A lower bound from overlapping impurity models for a 12-site piece of the triangular lattice in the Hubbard model

The sites, with one orbital each, lie on a triangular grid:

 1   2   3   4   5   6
   7   8   9      10
11  12

The 19 nearest-neighbour bonds are 1–2–3–4–5–6, 7–8–9, 11–12, 1–7, 2–7, 2–8, 3–8, 3–9, 4–9, 5–10, 6–10, 7–11, 7–12 and 8–12. The Hamiltonian is H = −t Σ hᵢⱼ + U Σ nᵢ↑nᵢ↓, where hᵢⱼ = Σσ (c†ᵢσ cⱼσ + h.c.) hops along a bond. Here t = 1 and U = 2, so energies are in units of t.

We bound E₀, the lowest energy of this finite lattice model with six electrons, by writing H as small impurity models plus free electrons.

Bounds are rounded outwards (lower ones down, upper ones up, after a tiny safety margin that can shift even round values). Gaps and their percentages come from the printed numbers.

The one-electron levels are −3.712, −2.371, −1.858, −1.022, −0.209, 0.617, 0.693, 1, 1.260, 1.603, 1.846 and 2.152, so six free electrons close a shell below a gap of 0.836. The best determinant found gives −14.250 and a Lanczos vector of spin 0 over 48,400 determinants gives E₀ ≤ −14.531. The difference, 0.281, serves as the correlation energy.

Let P be the spin-summed density matrix of free electrons at a temperature τ. For τ = 0.1, the best of seven tried for single sites, the chemical potential is −1.44 and the occupations, each rounded from its full value, are over 1.99 (×2), 1.97, 0.03 and under 0.01 (×8). In P, site i is tied to just one other orbital, its bath fᵢ ∝ Σ Pᵢⱼcⱼ over j ≠ i. Since 2n↑n↓ = (n − 1)² + (n − 1), we take from H, for each site, the two-orbital piece (nᵢ − 1)² − vΣσ(c†ᵢσfᵢσ + h.c.) + a(nᵢ − 1) + b(Σσ f†ᵢσfᵢσ − 1), with fᵢ normalized. What remains has no interaction, and the lowest energies of all the parts add up to a lower bound, although the fᵢ overlap. A piece's lowest energy is taken over all electron numbers. Below, fᵢ is row i of 100P, rounded and without its smallest entries, for the first of the equivalent sites; v, a and b are tuned; and the slack is the piece's mean in the symmetry-averaged trial state less its bound.

sites | fᵢ ∝ | v | a | b | energy ≥ | slack
1 | 35c₇ + 25c₁₂ + 22c₁₁ + 21c₂ + 19c₈ − 10c₄ − 6c₉ | 0 | 1 | 0 | −0.0001 | 0.011
2 | 39c₈ + 38c₇ + 27c₃ + 25c₁₂ + 21c₁ + 19c₉ + 17c₁₁ + 9c₄ − 6c₆ − 6c₁₀ − 4c₅ | 0.47 | 0.59 | −0.93 | −1.0159 | 0.025
3 | 58c₉ + 48c₄ + 41c₈ + 27c₂ − 16c₁₁ − 9c₆ − 9c₁₀ − 6c₁₂ + 4c₅ − 3c₇ | 0.76 | 1.66 | 0.47 | −1.3359 | 0.014
4 | 48c₃ + 47c₉ + 31c₅ + 21c₈ − 20c₁₁ − 18c₇ + 16c₆ + 16c₁₀ − 15c₁₂ − 10c₁ + 9c₂ | 0.37 | 0.98 | −0.13 | −0.6283 | 0.028
5 | 64c₆ + 64c₁₀ + 31c₄ + 6c₉ − 4c₂ + 4c₃ − 3c₈ | 0.7 | 1.4 | 0.47 | −1.1359 | 0.016
6, 10 | 64c₅ + 60c₁₀ + 16c₄ − 9c₃ + 9c₁₁ − 8c₈ − 7c₉ − 6c₂ + 6c₁₂ + 5c₇ | 0.63 | 1.53 | 0.38 | −1.0898 | 0.010
7 | 51c₁₂ + 44c₁₁ + 38c₂ + 36c₈ + 35c₁ − 18c₄ − 11c₉ + 5c₆ + 5c₁₀ − 3c₃ | 1.02 | 2 | 0.66 | −1.8641 | 0.012
8 | 41c₃ + 39c₂ + 36c₇ + 33c₉ + 24c₁₂ + 21c₄ + 19c₁ + 13c₁₁ − 8c₆ − 8c₁₀ − 3c₅ | 0.61 | 1.74 | 0.33 | −1.1786 | 0.016
9 | 58c₃ + 47c₄ + 33c₈ + 19c₂ − 19c₁₁ − 11c₇ − 11c₁₂ − 7c₆ − 7c₁₀ − 6c₁ + 6c₅ | 0.55 | 1.54 | 0.31 | −0.9872 | 0.014
11 | 44c₇ + 34c₁₂ + 22c₁ − 20c₄ − 19c₉ + 17c₂ − 16c₃ + 13c₈ + 9c₆ + 9c₁₀ | 0.16 | 1.17 | 0.07 | −0.2904 | 0.019
12 | 51c₇ + 34c₁₁ + 25c₁ + 25c₂ + 24c₈ − 15c₄ − 11c₉ − 6c₃ + 6c₆ + 6c₁₀ | 0.23 | 1.22 | 0.11 | −0.4031 | 0.022

The 12 pieces add up to at least −11.0191. H's one-body matrix less theirs has eigenvalues e = −3.2112, −2.6023, −2.3290, −2.3272, −2.3245, −1.7483, −1.5826, −1.5230, −0.9521, −0.3642, 0.0082 and 0.4763, and the remainder is Σ e(n − 1) over those orbitals, plus (U/2)(6 − 12) = −6. With 6 electrons Σ e(n − 1) is at least 2.194, so E₀ ≥ −6 + 2.194 − 11.0191 = −14.8251. The 12 pieces' slacks add up to 0.197, which is 67% of the 0.2941 between this and the upper bound. The pieces take so much hopping that the gap at the Fermi level shrinks from 0.836 to almost nothing in the remainder.

With P unrounded, τ sets how far the baths reach. A piece can also be a bond with its baths (orthogonalized to it and each other), any one-body terms and tuned shares of U. Each bound is found and verified in about 0.3 s for sites and 2.5 s for bonds, and gaps are shares of the correlation energy.

τ | neighbours' share of Σ Pᵢⱼ², i ≠ j | E₀ ≥ from 12 sites | gap | E₀ ≥ from 19 bonds | gap
0.1 | 84% | −14.810 | 99% | −14.640 | 39%
0.2 | 87% | −14.839 | 110% | −14.665 | 48%
0.3 | 89% | −14.870 | 121% | −14.681 | 53%
0.5 | 93% | −14.928 | 141% | −14.693 | 58%
0.7 | 95% | −14.980 | 160% | −14.703 | 61%
1 | 97% | −15.041 | 181% | −14.714 | 65%
2 | 98% | −15.115 | 208% | −14.752 | 79%

Without baths, the bounds and gaps are −15.882 (481%) for sites, −15.580 (373%) for bonds and −15.148 (220%) for triples. At best, −14.640 ≤ E₀ ≤ −14.531. At other U, the best of those temperatures give:

U | best determinant | E₀ ≤ | τ | E₀ ≥ from sites | gap | τ | E₀ ≥ from bonds | gap
0.5 | −15.4705 | −15.4897 | 0.1 | −15.5118 | 115% | 0.1 | −15.4988 | 47%
1 | −15.061 | −15.136 | 0.1 | −15.216 | 107% | 0.1 | −15.167 | 41%
4 | −12.657 | −13.634 | 0.2 | −14.426 | 81% | 0.1 | −13.997 | 37%
8 | −10.490 | −12.591 | 0.7 | −14.055 | 70% | 1 | −13.424 | 40%